The total spin of the ground state of a Heisenberg magnet on an open chain of five sites

Site i has spin sᵢ and spin vector Sᵢ (ħ = 1). How large can the total spin of a ground state be, and how much does a larger spin cost?
  (a) H = S₁·S₂ + S₂·S₃ + S₃·S₄ + S₄·S₅, with all spins 3/2
  (b) H = 4S₁·S₂ + 3S₂·S₃ + 3S₃·S₄ + 4S₄·S₅, with all spins 3/2
  (c) H = S₁·S₂ + S₂·S₃ + S₃·S₄ + S₄·S₅, with spin 1 on sites 1, 2, 4 and 5; 1/2 on site 3

(a) First take the state with
  S₁ + S₃ + S₅ (spin 9/2) and S₂ + S₄ (spin 3) coupled to spin 3/2 up, with scalar product −33/2 and ⟨S₁ᶻ⟩ = ⟨S₃ᶻ⟩ = ⟨S₅ᶻ⟩ = 11/10, ⟨S₂ᶻ⟩ = ⟨S₄ᶻ⟩ = −9/10
In a group of sites at its largest spin p, Sᵢ acts as sᵢ/p times the group's spin, and an inner bond gives sᵢsⱼ. The moments follow from a rule: if spins p and q are coupled to total spin S with Sᶻ = S, the first has the mean z component [S(S+1) + p(p+1) − q(q+1)]/(2S + 2). This gives ⟨H⟩ = −11/4 − 11/4 − 11/4 − 11/4 = −11.

If the spins of two groups of sites add up to p ≥ q, the scalar product of their spin vectors is at least −q(p + 1). Two groups of sites whose spins add up to p and q have, at total spin S, a scalar product of at least [S(S+1) − p(p+1) − q(q+1)]/2. When a block's field μ equals one of its allowed values of S, S(S+1)/2 − μS is least there. A multiplet of spin 7/2 or more has a member with Σᵢ Sᵢᶻ ≥ 7/2. On it, write H as the sum of the left sides in
  (5/9)[S₁·S₂ − 2(S₁ + S₂)ᶻ] ≥ (5/9)[(6 − 2·(15/4))/2 − 4] = −95/36
  (5/9)[S₄·S₅ − 2(S₄ + S₅)ᶻ] ≥ −95/36
  (4/9)[S₂·(S₁ + S₃) − (5/2)(S₁ + S₂ + S₃)ᶻ] ≥ (4/9)[(35/4 − 15/4 − 12)/2 − 25/4] = −13/3
  (5/9)S₃·(S₂ + S₄) ≥ −(5/9)·(3/2)·4 = −10/3
  (4/9)[S₄·(S₃ + S₅) − (5/2)(S₃ + S₄ + S₅)ᶻ] ≥ −13/3
  (20/9)Σᵢ Sᵢᶻ ≥ 70/9
The shared terms add up: 5/9 + 4/9 = 1 for S₁·S₂, S₄·S₅, S₃·S₄; −(5/9)·2 − (4/9)·(5/2) + 20/9 = 0 for S₁ᶻ, S₂ᶻ, S₄ᶻ, S₅ᶻ; 4/9 + 5/9 = 1 for S₂·S₃; −(4/9)·(5/2) − (4/9)·(5/2) + 20/9 = 0 for S₃ᶻ. So its energy is at least −19/2 = −9.5.

Every ground state therefore has spin at most 5/2, and reaching spin 7/2 costs at least −19/2 + 11 = 3/2 = 1.5. Numerically (uncertified) the two energies are −11.718 and −7.665, so that is 37% of the true cost.

(b) First take the state with
  S₁ + S₃ + S₅ (spin 9/2) and S₂ + S₄ (spin 3) coupled to spin 3/2 up, with scalar product −33/2 and ⟨S₁ᶻ⟩ = ⟨S₃ᶻ⟩ = ⟨S₅ᶻ⟩ = 11/10, ⟨S₂ᶻ⟩ = ⟨S₄ᶻ⟩ = −9/10
This gives ⟨H⟩ = 4·(−11/4) + 3·(−11/4) + 3·(−11/4) + 4·(−11/4) = −77/2 = −38.5.

A multiplet of spin 7/2 or more has a member with Σᵢ Sᵢᶻ ≥ 7/2. On it, write H as the sum of the left sides in
  (20/9)[S₁·S₂ − 2(S₁ + S₂)ᶻ] ≥ (20/9)[(6 − 2·(15/4))/2 − 4] = −95/9
  (20/9)[S₄·S₅ − 2(S₄ + S₅)ᶻ] ≥ −95/9
  (16/9)[S₂·(S₁ + S₃) − (5/2)(S₁ + S₂ + S₃)ᶻ] ≥ (16/9)[(35/4 − 15/4 − 12)/2 − 25/4] = −52/3
  (11/9)S₃·(S₂ + S₄) ≥ −(11/9)·(3/2)·4 = −22/3
  (16/9)[S₄·(S₃ + S₅) − (5/2)(S₃ + S₄ + S₅)ᶻ] ≥ −52/3
  (80/9)Σᵢ Sᵢᶻ ≥ 280/9
Here 20/9 + 16/9 = 4 for S₁·S₂, S₄·S₅; −(20/9)·2 − (16/9)·(5/2) + 80/9 = 0 for S₁ᶻ, S₂ᶻ, S₄ᶻ, S₅ᶻ; 16/9 + 11/9 = 3 for S₂·S₃; −(16/9)·(5/2) − (16/9)·(5/2) + 80/9 = 0 for S₃ᶻ; 11/9 + 16/9 = 3 for S₃·S₄. So its energy is at least −32.

Every ground state therefore has spin at most 5/2, and reaching spin 7/2 costs at least −32 + 77/2 = 13/2 = 6.5. Numerically the two energies are −41.501 and −26.428, so that is 43% of the true cost.

(c) First take the state with
  S₃ + S₅ (spin 3/2) and S₄ coupled to spin 1/2 up, with scalar product −5/2 and ⟨S₃ᶻ⟩ = 5/18, ⟨S₄ᶻ⟩ = −1/3, ⟨S₅ᶻ⟩ = 5/9
  the singlet S₁·S₂ = −2
A bond between separate factors of the state gives ⟨Sᵢᶻ⟩⟨Sⱼᶻ⟩. This gives ⟨H⟩ = −2 − 5/6 − 5/3 = −9/2 = −4.5.

A multiplet of spin 3/2 or more has a member with Σᵢ Sᵢᶻ ≥ 3/2. On it, write H as the sum of the left sides in
  (3/5)[S₁·S₂ − (S₁ + S₂)ᶻ] ≥ (3/5)[(2 − 2·2)/2 − 1] = −6/5
  (3/5)[S₄·S₅ − (S₄ + S₅)ᶻ] ≥ −6/5
  (2/5)[S₂·(S₁ + S₃) − (3/2)(S₁ + S₂ + S₃)ᶻ] ≥ (2/5)[(15/4 − 2 − 15/4)/2 − 9/4] = −13/10
  (3/5)S₃·(S₂ + S₄) ≥ −(3/5)·(1/2)·3 = −9/10
  (2/5)[S₄·(S₃ + S₅) − (3/2)(S₃ + S₄ + S₅)ᶻ] ≥ −13/10
  (6/5)Σᵢ Sᵢᶻ ≥ 9/5
Here 3/5 + 2/5 = 1 for S₁·S₂, S₄·S₅, S₃·S₄; −3/5 − (2/5)·(3/2) + 6/5 = 0 for S₁ᶻ, S₂ᶻ, S₄ᶻ, S₅ᶻ; 2/5 + 3/5 = 1 for S₂·S₃; −(2/5)·(3/2) − (2/5)·(3/2) + 6/5 = 0 for S₃ᶻ. So its energy is at least −41/10 = −4.1.

Every ground state therefore has spin 1/2, and reaching spin 3/2 costs at least −41/10 + 9/2 = 2/5 = 0.4. Numerically the two energies are −4.829 and −3.755, so that is 37% of the true cost.